Two electrons in an oblate quantum dot

Two electrons in a trap with frequencies 1, 1 and 2 have the relative Hamiltonian H = p² + ¼[x² + y² + 4z²] + λ/r on ℝ³, in oscillator units, with λ = 4. E₁ ≤ E₂ ≤ … are its triplet levels that are even in z, with angular momentum 1 about that axis.

Bounds, including ρ, are rounded outwards (lower ones down, upper ones up). Gaps come from the printed numbers.

At λ = 0, the levels 2(i + ½) + (j + 1), with i even and j = 1, 3, …, begin with 3 at (0, 1), 5 at (0, 3), 7 at (0, 5), 7 at (2, 1) and 9 at (0, 7). The tangent 4/r ≥ 6/2.5 − 2r²/2.5³ takes 0.5120 off each squared trap frequency, leaving modes 1.86762 and 0.69857. So E₁ ≥ 4.730 from 2.40000 + 0.5 × 1.86762 + 2 × 0.69857 and E₂ ≥ 6.128 from 2.40000 + 0.5 × 1.86762 + 4 × 0.69857.

Trial functions are rᵏ Y(l, m = 1) exp(−0.35r²), with θ the angle from the z axis and |l| ≤ k ≤ D. H sends rᵏ to [l(l + 1) − k(k + 1)]rᵏ⁻² + λrᵏ⁻¹ + (1.4k + 2.1)rᵏ + (−0.24 + 0.75 cos²θ)rᵏ⁺², and between l = 1, 3 and 5, cos²θ has diagonal 1/5, 7/15, 19/39 and couplings √(8/175) and √(40/693).

Levels rise with λ, and if Eₙ₊₁ ≥ ρ, a state with mean η < ρ and variance σ² proves Eₙ ≥ η − σ²/(ρ − η). So start from E₅ ≥ 9, and raise λ while the Ritz value of E₄ (D = 28) stays under that.
λ | Ritz values just below η | η − σ²/(ρ − η) | from here on
4 | 5.00, 6.80, 8.58 | 8.7605 − (6.6×10⁻¹²)/(9 − 8.7605) | E₄ ≥ 8.76

At λ = 4, take ρ = 8.76. On the lowest three Ritz vectors, each negative eigenvalue μ of H − ρ against (H − ρ)² gives one of Lehmann's lower bounds ρ + 1/μ, from E₃ down. E₁'s gap is relative to its Coulomb shift 2.00.
D | functions | E₃ | E₂ | E₁ | σ² for E₁ | gap | time
4 | 6 | [6.32, 9.18] | [4.96, 7.18] | ≤ 5.041 | 0.21 | – | 8 ms
6 | 12 | [6.68, 8.72] | [4.99, 6.87] | [−2.16, 5.01] | 0.028 | 359% | 10 ms
8 | 20 | [7.42, 8.62] | [6.758, 6.810] | [4.99950, 5.00024] | 0.0026 | 0.037% | 10 ms
12 | 42 | [8.555, 8.584] | [6.80280, 6.80314] | [4.9999975, 5.0000008] | 1.2×10⁻⁵ | 0.00017% | 20 ms
16 | 72 | [8.58320, 8.58347] | [6.8030926, 6.8030945] | [4.999999992, 5.000000002] | 3.6×10⁻⁸ | 5.0×10⁻⁷% | 40 ms
For E₁ alone, ρ = 6.128 would have served too. E₁'s trial state has weights 0.9017, 0.0913, 0.0066, 0.0004 in l = 1, 3, 5, 7, and under 0.0001 in each other l.